H₆⁵⁺ as a chain of three pairs, lowest π state: a lower bound from the local energy of a combination of Slater functions

An electron moves around these fixed nuclei, with positions (x, y, z) in bohr:
  1: charge 1 at (0, 0, −11.6)
  2: charge 1 at (0, 0, −7.6)
  3: charge 1 at (0, 0, −2)
  4: charge 1 at (0, 0, 2)
  5: charge 1 at (0, 0, 7.6)
  6: charge 1 at (0, 0, 11.6)
E is the lowest level that is odd in x. In atomic units, without the constant repulsion between the nuclei, H = −∇²/2 + V, where V is the sum over the nuclei of −(charge)/(distance from the nucleus). The lowest such state is χ = x times a positive function, as it has no nodes beyond those that its symmetry forces. Since ∇²χ = 0, ∇²(χf) = χΔf, where Δf = ∇²f + 2∇χ·∇f/χ.
A variational calculation with many Gaussians gives E ≈ −0.7818 (computed). The task is to prove a lower bound without a basis set.

Terms that are alike share a coefficient, and are written as sums:
  Σ is over all the nuclei
  Σ_A is over nuclei 1 and 6
  Σ_B is over nuclei 2 and 5
  Σ_C is over nuclei 3 and 4
  Σ_K is over the pairs (1, 2) and (6, 5), 4.0 apart
  Σ_L is over the pair (3, 4), 4.0 apart
  Σ_M is over the pairs (2, 3) and (5, 4), 5.6 apart
Inside a sum, a is the electron's distance from the first nucleus and b from the second. So |∇a| = 1 and Δa = 4/a, and c = ∇a·∇b is the cosine of the angle between the directions to the two nuclei. Also r² = x² + y² + z².

For a positive function P, which may have cusps but no kink across a surface, the local energy of φ = χP is
  W = Hφ/φ = V − ΔP/(2P).
For any state ψ of this symmetry, integration by parts gives ⟨ψ|H − W|ψ⟩ = ∫|∇ψ − ψ∇φ/φ|²/2 ≥ 0, so E ≥ inf W (Barta's inequality). If P is a linear combination of fixed functions, W ≥ a given bound is one linear constraint on the coefficients for each point, so the best bound comes from linear programs, and needs no integrals. Only a few constraints are active. Adding a multiple of f to P changes W at the rate ((V − W)f − Δf/2)/P. The sum of these rates, weighted by the active constraints' Lagrange multipliers, is the rate at which the best bound starts to change, so it gives the coefficient's sign. The exception is an f that outgrows P far away, as a negative coefficient would then make P negative. Limits are for ε → 0⁺. Where W diverges, the constraint is that its leading coefficient is not negative, and the rates are those of that coefficient. The rates use the printed coefficients. Multipliers and optimized values are only computed. The multipliers add up to 1, apart from those where W diverges, and negligible ones are left out. “Proved” means that P > 0 and W ≥ the bound were verified for all configurations by interval arithmetic on boxes, with 1/r as a coordinate far away, and with each pole bounded through its coefficient. Proved bounds are rounded down, and the gaps and their percentages come from the bounds and E as printed.

Far away, W tends to −k²/2 if P falls off as exp(−kr), so the bound can only approach E if k ≤ √(−2E) ≈ 1.25. Start with equal orbitals on all the nuclei, P = Σ(exp(−a)). At a nucleus, W has a pole with coefficient 2/P minus the charge. For one nucleus of each kind:
  nucleus 1: P ≈ 1.018, coefficient 0.965
  nucleus 2: P ≈ 1.022, coefficient 0.957
  nucleus 3: P ≈ 1.022, coefficient 0.957
No pole is negative, and E ≥ −0.944 is proved, which leaves a gap of 0.16 to the computed E. W is lowest at (0, 0, 4.8), 2.8 from nuclei 4 and 5, which is constraint (1).

Each new term comes from a scan of simple ones, with exponents and constants sized from the variational calculation. Every candidate in turn is added, with all the coefficients roughly optimized, and is set aside if that fails or makes them very large. One of the rest is picked by how close its bound comes to the computed E, with a penalty for a long formula. The other candidates shown are sampled afterwards, favouring those that gain, but leaving out any that beat it or nearly tie. Pairs of the candidates shown are tried too, though some may be skipped. A pair is kept only if it looks clearly better than those tried that include the term picked and have no tiny coefficient. The search also tries dropping a term that it added earlier. These tries are reported only when they are adopted.

Round 1. About 110 candidates are tried for a term βf, including these:
  f = Σ_C(a² exp(−1.5a)), Δf = Σ_C((10 − 12a + 2.25a²) exp(−1.5a)).
  f = Σ_K(ab exp(−0.75a − 0.75b)), Δf = Σ_K((4a/b + 4b/a − 1.5a(3 + c) − 1.5b(3 + c) + 2c + 1.125ab(1 + c)) exp(−0.75a − 0.75b)).
  f = Σ_M(exp(−a)/(3 + b)), Δf = Σ_M((−4/(a(3 + b)) + 1/(3 + b) − 4/(b(3 + b)²) + 2c/(3 + b)² + 2/(3 + b)³) exp(−a)).
  f = Σ_C(a exp(−3a)), Δf = Σ_C((4/a − 18 + 9a) exp(−3a)).
  f = Σ_M(exp(−a − 0.5b)), Δf = Σ_M((−4/a − 2/b + 1.25 + c) exp(−a − 0.5b)).
With all the coefficients optimized again:
  f | rate at (1) | best β | bound
  Σ_C(a² exp(−1.5a)) | 0.16 | 0.42 | −0.910
  Σ_K(ab exp(−0.75a − 0.75b)) | −0.020 | −0.28 | −0.938
  Σ_M(exp(−a)/(3 + b)) | 0.023 | 0.22 | −0.938
  Σ_C(a exp(−3a)) | −0.0089 | −1.9 | −0.927
  Σ_M(exp(−a − 0.5b)) | 0.090 | 0.057 | −0.938
Keep Σ_C(a² exp(−1.5a)), so that P = Σ(exp(−a)) + β Σ_C(a² exp(−1.5a)).
With β = 0.4, E ≥ −0.911 is proved, which leaves a gap of 0.13.
At the optimum, the active constraints are:
  (1) (0, 0, 5.04), 2.6 from nucleus 5: multiplier 0.67
  (2) (6, 0, 0), 6.3 from nuclei 3 and 4: multiplier 0.33

Round 2. About 110 candidates are tried for a term γf, including these:
  f = Σ_B(a exp(−a)), Δf = Σ_B((4/a − 6 + a) exp(−a)). It outgrows P far away, so γ ≥ 0.
  f = Σ_K((a − b) exp(−a)), Δf = Σ_K((4/a − 4/b − 6 + 4b/a + a − b + 2c) exp(−a)).
  f = Σ_M(exp(−a)/(3 + b)).
  f = Σ_M(ab exp(−0.5a − 0.5b)), Δf = Σ_M((4a/b + 4b/a − 3a − 3b + 2c + 0.5ab − ac − bc + 0.5abc) exp(−0.5a − 0.5b)). It outgrows P far away, so γ ≥ 0.
  f = Σ_B(a² exp(−a)), Δf = Σ_B((10 − 8a + a²) exp(−a)). It outgrows P far away, so γ ≥ 0.
  f = Σ_L(exp(−a − 0.5b) + exp(−0.5a − b)), Δf = Σ_L((−4/a − 2/b + 1.25 + c) exp(−a − 0.5b) + (−2/a − 4/b + 1.25 + c) exp(−0.5a − b)).
With all the coefficients optimized again:
  f | rates at (1), (2) | weighted sum | best γ | bound
  Σ_B(a exp(−a)) | 0.15, 0.0041 | 0.10 | 0.11 | −0.902
  Σ_K((a − b) exp(−a)) | −0.011, −0.00022 | −0.0074 | no gain (meaning under about 1% of what is left to gain)
  Σ_M(exp(−a)/(3 + b)) | 0.022, −0.00028 | 0.015 | 2.1 | −0.902
  Σ_M(ab exp(−0.5a − 0.5b)) | 0.23, 1.3 | 0.58 | 0.079 | −0.895
  Σ_B(a² exp(−a)) | 0.17, 0.18 | 0.17 | 0.11 | −0.900
  Σ_L(exp(−a − 0.5b) + exp(−0.5a − b)) | −0.0057, −0.0079 | −0.0064 | no gain
Keep Σ_M(ab exp(−0.5a − 0.5b)), so that P = Σ(exp(−a)) + β Σ_C(a² exp(−1.5a)) + γ Σ_M(ab exp(−0.5a − 0.5b)).
With γ = 0.08 and β = 0.58, E ≥ −0.896 is proved, which leaves a gap of 0.11.
At the optimum, the active constraints are:
  (1) (0, 0, 5.16), 2.4 from nucleus 5: multiplier 0.66
  (2) (0, 0, 0), 2.0 from nuclei 3 and 4: multiplier 0.32
  (3) (0, 0, 1.2), 0.80 from nucleus 4: multiplier 0.02

Round 3. About 110 candidates are tried for a term δf, including these:
  f = Σ_A(a² exp(−a)), Δf = Σ_A((10 − 8a + a²) exp(−a)).
  f = Σ_M((a − b)² exp(−0.5a − 0.5b)), Δf = Σ_M((8(a − b)/a − 2(a − b)²/a − 8(a − b)/b − 2(a − b)²/b + 4(1 − c) + 0.5(1 + c)(a − b)²) exp(−0.5a − 0.5b)).
  f = Σ_K(a exp(−b)), Δf = Σ_K((4/a − 4a/b + a − 2c) exp(−b)).
  f = z² exp(−1.5√(10 + r²)), Δf = (2 + 2.25r²z²/(10 + r²) + 1.5r²z²/((10 + r²)√(10 + r²)) − 13.5z²/√(10 + r²)) exp(−1.5√(10 + r²)).
  f = Σ_M(exp(−0.5a − 0.5b)), Δf = Σ_M((−2/a − 2/b + 0.5 + 0.5c) exp(−0.5a − 0.5b)).
  f = Σ_B(exp(−a)), Δf = Σ_B((1 − 4/a) exp(−a)).
With all the coefficients optimized again:
  f | rates at (1), (2), (3) | weighted sum | best δ | bound
  Σ_A(a² exp(−a)) | −0.079, −0.0035, −0.0072 | −0.053 | no gain
  Σ_M((a − b)² exp(−0.5a − 0.5b)) | −0.96, −0.14, 0.62 | −0.67 | −0.19 | −0.876
  Σ_K(a exp(−b)) | 0.41, −0.016, −0.035 | 0.26 | 0.030 | −0.888
  z² exp(−1.5√(10 + r²)) | −0.0013, −0.017, 0.00027 | −0.0063 | −9.8 | −0.866
  Σ_M(exp(−0.5a − 0.5b)) | 0.13, −0.013, −0.013 | 0.081 | 0.079 | −0.888
  Σ_B(exp(−a)) | 0.022, −0.0015, −0.0035 | 0.014 | 0.54 | −0.891
Keep z² exp(−1.5√(10 + r²)), so that P = Σ(exp(−a)) + β Σ_C(a² exp(−1.5a)) + γ Σ_M(ab exp(−0.5a − 0.5b)) + δz² exp(−1.5√(10 + r²)).
With δ = −10, γ = 0.28 and β = 0.37, E ≥ −0.868 is proved, which leaves a gap of 0.086.
At the optimum, the active constraints are:
  (1) (0, 0, 5.2), 2.4 from nucleus 5: multiplier 0.86
  (2) (2.1, 0, 1.8), 2.1 from nucleus 4: multiplier 0.11
  (3) (0, 0, 0.9), 1.1 from nucleus 4: multiplier 0.03

Round 4. So far k = 1. Try other values in P = Σ(exp(−ka)) + β Σ_C(a² exp(−1.5a)) + γ Σ_M(ab exp(−0.5ka − 0.5kb)) + δz² exp(−1.5√(10 + r²)), optimizing the coefficients for each:
  k = 0.9: −0.884
  k = 1: −0.866
  k = 1.1: −0.858
  k = 1.2: −0.897
Keep k = 1.1, so that P = Σ(exp(−1.1a)) + β Σ_C(a² exp(−1.5a)) + γ Σ_M(ab exp(−0.55a − 0.55b)) + δz² exp(−1.5√(10 + r²)).
With δ = −9, γ = 0.2 and β = 0.5, E ≥ −0.859 is proved, which leaves a gap of 0.077.

Round 5. About 110 candidates are tried for a term ηf, including these:
  f = Σ_K(exp(−0.55a − 1.1b)), Δf = Σ_K((−2.2/a − 4.4/b + 0.3025(5 + 4c)) exp(−0.55a − 1.1b)).
  f = Σ_K((a − b)² exp(−0.55a − 0.55b)), Δf = Σ_K((8(a − b)/a − 2.2(a − b)²/a − 8(a − b)/b − 2.2(a − b)²/b + 4(1 − c) + 0.605(1 + c)(a − b)²) exp(−0.55a − 0.55b)).
  f = Σ_K((b − a) exp(−1.1b)), Δf = Σ_K((−4/a + 4/b − 4.4(b − a)/b + 2.2(c − 1) + 1.21(b − a)) exp(−1.1b)).
  f = Σ_B(a² exp(−1.5a)), Δf = Σ_B((10 − 12a + 2.25a²) exp(−1.5a)).
With all the coefficients optimized again:
  f | best η | bound
  Σ_K(exp(−0.55a − 1.1b)) | 1.3 | −0.846
  Σ_K((a − b)² exp(−0.55a − 0.55b)) | −0.028 | −0.839
  Σ_K((b − a) exp(−1.1b)) | 0.028 | −0.847
  Σ_B(a² exp(−1.5a)) | 0.25 | −0.836
Keep Σ_B(a² exp(−1.5a)), so that P = Σ(exp(−1.1a)) + β Σ_C(a² exp(−1.5a)) + γ Σ_M(ab exp(−0.55a − 0.55b)) + δz² exp(−1.5√(10 + r²)) + η Σ_B(a² exp(−1.5a)).
With η = 0.3, δ = −6, γ = 0.36 and β = 0.39, E ≥ −0.837 is proved, which leaves a gap of 0.055.

So far, P = Σ(exp(−1.1a)) + 0.39 Σ_C(a² exp(−1.5a)) + 0.36 Σ_M(ab exp(−0.55a − 0.55b)) − 6z² exp(−1.5√(10 + r²)) + 0.3 Σ_B(a² exp(−1.5a))
gives E ≥ −0.837. The gap is 7.1% of the binding energy, −E.

The search went further. Those steps are left out, as each gained little or was not proved, but they did lead to a better bound. The best one proved is E ≥ −0.83, which leaves a gap of 0.048, and comes from
  P = Σ(exp(−1.1a)) + 0.29 Σ_C(a² exp(−1.5a)) + 0.3 Σ_M(ab exp(−0.55a − 0.55b)) − 8z² exp(−1.5√(10 + r²)) + 0.3 Σ_B(a² exp(−1.5a)) + 0.3 Σ_C(a exp(−1.1a)).